Slowest relaxation of a stirred mixture of 4 species

N particles react by
2A ⇌ A + B, k = 6 forward, 3 back
A + B ⇌ A + D, k = 1 forward, 1 back
A + C ⇌ C + D, k = 2 forward, 1 back
A + D ⇌ B + D, k = 4 forward, 2 back
2B ⇌ 2C, k = 3 forward, 12 back
B + C ⇌ B + D, k = 2 forward, 1 back
at rates k·nn′/N, or k·n(n − 1)/N for like reactants. Bound the master equation's least nonzero decay rate Δ, over all compositions, as N → ∞.

All bounds are rounded outwards (lower ones down, upper ones up). The percentage width comes from the printed bounds.

Write dp/dt = −Hp/N. Detailed balance holds at A:B:C:D = 1:2:1:2, so H is similar to a sum of positive terms hᵢⱼ, one for each pair of particles. Two particles: H = [[12,−3,0,0,0], [−12,4,−1,0,0], [0,−1,5,0,−2], [0,0,0,2,−1], [0,0,−4,−2,3]] on AA,AB,AD,BC,BD; H = [[2,−1], [−2,1]] on AC,CD; H = [[6,−24], [−6,24]] on BB,CC; and H = 0 on any other pair. So a pair term has norm 30.

Upper bounds. The fractions obey a′ = −6a² + 3ab − 2ac − 4ad + 2bd + cd, b′ = 6a² − 4ab + 5ad − 6b² − 2bd + 24c², c′ = 6b² − 2bc + bd − 24c², d′ = ab + 2ac − ad + 2bc − bd − cd. Near an equilibrium, linear observables are eigenfunctions up to an error of order 1/√N, so each nonzero eigenvalue x of the linearized dynamics is at least Δ. Among the species present, its matrix is minus the Jacobian. For absent species it is instead minus the rate matrix of one such particle in that background, which counts as lost when a reaction leaves two of them. For example, by composition A:B:C:D,
0:0:0:1 has [[5,−2,0,0], [−4,3,0,0], [0,0,1,0], [0,0,0,0]], x(x − 1)²(x − 7) = 0, so Δ ≤ 1.
1:2:1:2 has [[16,−7,0,−1], [−14,32,−48,−1], [0,−24,52,−2], [−2,−1,−4,4]]/6, x(36x³ − 624x² + 2147x − 1548) = 0, so Δ ≤ 0.9892.

Lower bounds. H² sums products of pair terms that coincide (≥ 0), share one particle (T) or are disjoint (R ≥ 0). If T + tR ≥ κH for n particles and some fixed t, averaging over the n-subsets of N particles gives T + tR(n − 3)/(N − 3) ≥ κH(N − 2)/(n − 2). For large N the left side is at most H², so Δ ≥ κ/(n − 2).

Lower bounds on Δ as n grows. Knabe's version uses only the n-particle gap ε and the pair term's norm, and the other columns are κ/(n − 2):
n | largest matrix | gap ε of H ≥ | Knabe (ε − 30)/(n − 2) | t = 0 | t = 1 | t = 100 | seconds
3 | 19 | 0.567 | none | fails (≈ −5.8) | fails (≈ −5.8) | fails (≈ −5.8) | 0.02
4 | 34 | 1.922 | none | fails (≈ −2.7) | fails (≈ −1.6) | fails (≈ −0.11) | 0.03
5 | 55 | 2.64 | none | fails (≈ −1.4) | fails (≈ −0.50) | 0.635 | 0.03
7 | 119 | 4.032 | none | fails (≈ −0.41) | 0.119 | 0.858 | 0.07
10 | 285 | 6.595 | none | fails (≈ −0.096) | 0.424 | 0.962 | 0.4

So 0.962 ≤ Δ ≤ 0.9892, a width of 2.7% of the upper bound. A worst state (uncertified) at n = 10, t = 100 has mean composition 10:21:10:59%, against 17:33:17:33% for the best equilibrium above.